Moment hierarchy for the spin-1/2 Heisenberg model on the rhombohedral lattice, J = (1, 0.5)

Spins 1/2 sit on the infinite rhombohedral lattice (triangular layers in ABC stacking). Its 3D cell has one site (A), and A(1,−1,0) is A shifted by (1,−1,0) cells. Each cell's six bonds form two symmetry classes:
class 1, J₁ = 1: A–A(1,−1,0), A–A(1,0,1), A–A(0,1,1) (in a layer, making sheets)
class 2, J₂ = 0.5: A–A(1,0,0), A–A(0,1,0), A–A(0,0,1) (between layers, making a connected net)
H = Σ J Sᵢ·Sⱼ counts each bond once, with ħ = 1. Bound the ground-state energy per site, e.

Bounds and proved ranges are rounded outwards (lower ends down, upper ends up). Gaps and percentages come from the printed numbers.

Let c₁, c₂ be the means of ⟨S·S⟩ over each class. Then e = 3c₁ + 1.5 c₂. Squares give a first bound. Their four-spin terms cancel by S×S = iS, and an unbonded pair is given its extreme S·S.
Let S be A's spin, and L₁ the sum over A(1,−1,0), A(−1,1,0), A(1,0,1), A(−1,0,−1), A(0,1,1), A(0,−1,−1) and L₂ the sum over A(1,0,0), A(−1,0,0), A(0,1,0), A(0,−1,0), A(0,0,1), A(0,0,−1). For U = −3.72 S − 0.5 L₁ − 0.21 L₂ + iS×(L₁ + 0.42 L₂) and V = 1.86 + S·(L₁ + 0.42 L₂),
  0 ≤ U†·U + V² = 13.8384 + 12.88 S·L₁ + 5.8968 S·L₂ + L₁² + 0.84 L₁·L₂ + 0.1764 L₂².
On average S·L₁ = 6c₁, S·L₂ = 6c₂, L₁² ≤ 9 + 12c₁, L₁·L₂ ≤ 6 + 12c₂ and L₂² ≤ 9 + 12c₁, so 91.3968 c₁ + 45.4608 c₂ ≥ −29.466.
Multiplying by 0.03282 gives e ≥ −0.96708 + R, with the remainder R = 0.00036 c₁ + 0.00798 c₂ (rounded away from zero). Since c₁ ≥ −3/4 and c₂ ≥ −3/4, R ≥ −0.00626. So e ≥ −0.9734.

Any state bounds e from above. These repeat a unit along the given cell vectors, perhaps with commuting or disjoint gates on top, so that interval arithmetic can evaluate them on the infinite lattice.
optimized unit | repeated by | e ≤
seven unentangled spins | (1,2,1) (1,0,2) (1,−1,−1) | −0.3990
seven spins with 42 commuting gates exp(−iθSᶻSᶻ), one a bond, in local axes | (1,2,1) (1,0,2) (1,−1,−1) | −0.5308
one 16-site cluster | (3,0,2) (1,−1,−2) (0,2,0) | −0.5152
one 16-site cluster joined by four 4-site gates | (3,0,2) (1,−1,−2) (0,2,0) | −0.5437

The matrix ⟨P†Q⟩ over any list of operators is positive semidefinite in every state. A ground state averaged over symmetries keeps its energy, so entries can be equated under translations and 12 point operations, and many vanish or coincide by spin symmetries and time reversal. Optimizing over the remaining entries, or moments, is a semidefinite program, whose dual certificate is verified in interval arithmetic. The list is centred on A, with 1 included, and reach is the sum of an operator's sites' distances from the centre, in bonds. For example, with A, A(1,−1,0), A(1,0,0) as sites 0 to 2, the matrix's real part, summed over components, includes
P \ Q | S₀ | S₁ | S₂ | iS₀×S₁ | iS₀×S₂
S₀ | 3/4 | c₁ | c₂ | −c₁ | −c₂
S₁ | c₁ | 3/4 | c₂ | c₁ | 0
S₂ | c₂ | c₂ | 3/4 | 0 | c₂
iS₀×S₁ | −c₁ | c₁ | 0 | 3/8 − (1/2)c₁ | (1/2)c₂
iS₀×S₂ | −c₂ | 0 | c₂ | (1/2)c₂ | 3/8 − (1/2)c₂

rung | operators added (how many) | moments | e ≥ | relative gap to −0.5437 | uncertified c₁, c₂ | seconds
1 | Sᵢ to reach 1 (13) | 8 | −1.2188 | 124% | −0.344, −0.125 | <0.1
2 | Sᵢ to reach 2 (55) | 36 | −1.2188 | 124% | −0.344, −0.125 | <0.1
3 | Sᵢ·Sⱼ on bonds to reach 2 (36) | 74 | −0.9351 | 72% | −0.250, −0.123 | <0.1
4 | Sᵢ×Sⱼ on bonds to reach 3 (120) | 420 | −0.6974 | 28% | −0.195, −0.075 | 0.4
5 | rank-2 SᵢSⱼ on bonds to reach 2 (36) | 420 | −0.6974 | 28% | −0.195, −0.075 | 0.4
6 | products of spins two steps apart to reach 2 (252) | 1323 | −0.6738 | 24% | −0.191, −0.068 | 3
7 | Sᵢ to reach 3 (147); Sᵢ·Sⱼ on bonds to reach 4 (216); Sᵢ×Sⱼ on bonds to reach 4 (216); rank-2 SᵢSⱼ on bonds to reach 4 (216) | 3142 | −0.6597 | 21% | −0.189, −0.062 | 23
Rank 2 is the symmetric traceless part of the tensor product, and pairs two steps apart get all three products. Three-spin products live on connected triples, as Sᵢ(Sⱼ·Sₖ) and Sᵢ·(Sⱼ×Sₖ). The levels of a six-arm star require 6c₁ ≥ −2, but rungs 1 and 2 have −2.064 and −2.064. Rung 3 has −1.500. Here and below, a list inherits the bound of any list that it contains, where that is higher than its own solve gave.

Starting from rung 6's −0.6738, each group of operators is either dropped or extended by one shell, and the extensions' gains were used to choose rung 7:
operators | e ≥ if dropped | next reach (how many) | moments | e ≥ if extended
Sᵢ | −0.6903 | 3 (147) | 1384 | −0.6603
Sᵢ·Sⱼ on bonds | −0.6738 | 3 (120) | 1642 | −0.6738
Sᵢ×Sⱼ on bonds | −0.6903 | 4 (216) | 2276 | −0.6730
rank-2 SᵢSⱼ on bonds | −0.6738 | 3 (120) | 1642 | −0.6738
products of spins two steps apart | −0.6974 | not run | – | –
three-spin products | absent | 2 (264) | 1323 | −0.6705
Dropping products of spins two steps apart costs most, 0.0236 or 18% of that rung's gap. Of the extensions that were run, that of Sᵢ gains most, 0.0135 or 10% of that rung's gap. Adding Sᵢ·Sⱼ on bonds gained 0.2837 at first, but none of that is lost by dropping them now.

Rung 7 raises the −0.9734 worked out above to −0.6597, with a separate certificate that isn't printed. So −0.6597 ≤ e ≤ −0.5437, which is 0.1447 to 0.2607 below the unentangled state's −0.3990. Diagonalizing 15 sites with periods (2,−1,2) (1,2,1) (1,−1,−2) gives an uncertified −0.5577. Minimizing and maximizing a mean under rung 6 and e ≤ −0.5437 bounds it too.
symmetry-averaged mean | rung 7, uncertified | best trial state | proved range
c₁ | −0.189 | −0.161 | −0.208 to −0.092
c₂ | −0.062 | −0.041 | −0.178 to 0.041
S·S on A–A(1,1,1) (2 steps) | 0.086 | not run | −0.128 to 0.242
S·S on A–A(1,1,0) (2 steps) | 0.007 | not run | −0.139 to 0.133
S·S on A–A(2,1,1) (3 steps) | −0.026 | not run | −0.234 to 0.189
S·S on A–A(2,−2,1) (3 steps) | −0.079 | not run | −0.264 to 0.169 (valid, but the solve stopped short)

At other values of J₂, rung 6 and a state with commuting gates, its repeating unit and angles chosen afresh for each row, give these bounds, beside the rung's uncertified means:
J₂ | e ≥ | e ≤ | relative gap | c₁ | c₂ | S·S on A–A(1,1,1)
−0.1 | −0.6238 | −0.5019 | 24% | −0.21 | 0.02 | −0.03
0.1 | −0.6238 | −0.5019 | 24% | −0.21 | −0.01 | 0.03
0.3 | −0.6410 | −0.5113 | 25% | −0.20 | −0.04 | 0.07
0.7 | −0.7224 | −0.5835 | 24% | −0.17 | −0.09 | 0.12
0.9 | −0.7874 | −0.6438 | 22% | −0.15 | −0.12 | 0.13
1.3 | −0.9707 | −0.7855 | 24% | −0.09 | −0.18 | 0.11